Glauber dynamics of the three-state Potts model on the Lieb lattice

Every site of the Lieb lattice (each corner site has 4 neighbours; each edge site has 2 neighbours) has a colour a, b or c. A configuration's weight has a factor 1/3 per bond with equal colours. At rate 1 each site is redrawn given the rest. Bound the generator's least nonzero decay rate Δ, for all large periodic systems whose sides are multiples of 6 cells.

All bounds and ranges are rounded outwards (lower limits down, upper ones up). The percentage width comes from the printed bounds.

Dobrushin's bound. A one-site difference between two coupled copies heals at rate 1. It spreads to a neighbour no faster than its influence, the total variation by which it changes that neighbour's law. So Δ ≥ 1 − Σ influence. Throughout, outside neighbours are treated as independent, even if shared or adjacent, which only adds cases. A site's law, as one neighbour (the partner) changes, with one row for each value of its odds, up to symmetry:
other neighbours | odds a:b:c without the partner | odds if the partner is a, b, c | influence
corner site:
abc | 1:1:1 | 1:3:3, 3:1:3, 3:3:1 | 2/7
aab | 1:3:9 | 1:9:27, 1:1:9, 1:3:3 | 30/77
aaa | 1:27:27 | 1:81:81, 1:9:27, 1:27:9 | 18/37
edge site:
a | 1:3:3 | 1:9:9, 1:1:3, 1:3:1 | 2/5
Here weighting corner and edge sites 5:4 multiplies each term by the neighbour's weight over the site's, and 1 − max((16/5)·2/5, (5/2)·18/37) is −7/25, so it fails.

Pairs. Minus the generator is a sum H of projectors hₓ = 1 − (conditional average over site x), which commute unless adjacent, so H² ≥ H + Σ{h,h′} over bonds. Also {h,h′} ≥ −c(th + h′/t) for any t > 0, with c the two sites' maximal correlation given the rest. The largest distinct values:
their odds without each other | joint weights | c²
1:27:27, 1:3:3 | [[1,9,9], [81,81,243], [81,243,81]] | 36/185
1:27:27, 3:1:3 | [[1,1,3], [81,9,81], [81,27,27]] | 0.104
1:3:9, 1:3:3 | [[1,9,9], [9,9,27], [27,81,27]] | 0.147
1:3:9, 3:1:3 | [[1,1,3], [9,1,9], [27,9,9]] | 0.103
1:3:9, 3:3:1 | [[1,3,1], [9,3,3], [27,27,3]] | 0.0689
1:1:1, 1:3:3 | [[1,9,9], [3,3,9], [3,9,3]] | 4/35
So c ≤ 0.4412. Then weighting corner and edge sites 7:5 multiplies each term by the neighbour's weight over the site's, and 1 − max((20/7)·0.4412, (14/5)·0.4412) is about −0.26, so it fails.

Clusters. A semidefinite program shares the products in H² among the bonds and the connected sets of k sites, so that each set's Σb{h,h′} + Σah is ≥ 0 for every boundary. Then Δ ≥ 1 − Σa, summed over the sets that contain a site.
k | shapes | boundary cases | Δ ≥ (each a constant) | Δ ≥ (each a depends on the neighbours) | unknowns in the latter | seconds
2 | 1 | 30 | fails (≈ −0.25) | fails (≈ −0.061) | 39 | 0.04
3 | 2 | 121 | 0.0876 | 0.162 | 124 | 2
Without the positive products of non-neighbours, k = 3 gives 0.122.

Upper bound. Δ ≤ ⟨H²⟩/⟨H⟩ for any test function. Take Σεₓuₓ, with u = 0, 1, −1 on a, b, c and ε alternating in sign, of size 3:2 on corner and edge sites. With dₓ = hₓuₓ, the ratio is 1 + 2Σ_bonds Re(ε*ε′)⟨dd′⟩/Σ_sites |ε|²⟨d²⟩. Each average lies between its extremes over all boundary conditions of a surrounding patch:
patch | ⟨d²⟩ corner | ⟨d²⟩ edge | ⟨dd′⟩ | Δ ≤
6 sites (0.02 s) | 0.318 to 0.546 | 0.437 to 0.721 | 0.07 to 0.168 | 0.686
10 sites (0.05 s) | 0.37 to 0.535 | 0.504 to 0.654 | 0.087 to 0.151 | 0.585
12 sites (0.2 s) | 0.379 to 0.522 | 0.507 to 0.637 | 0.096 to 0.149 | 0.530
Per cell, the last is 1 + (−48·0.096)/(9·0.522 + 8·0.637). So 0.162 ≤ Δ ≤ 0.530, a width of 69% of the upper bound.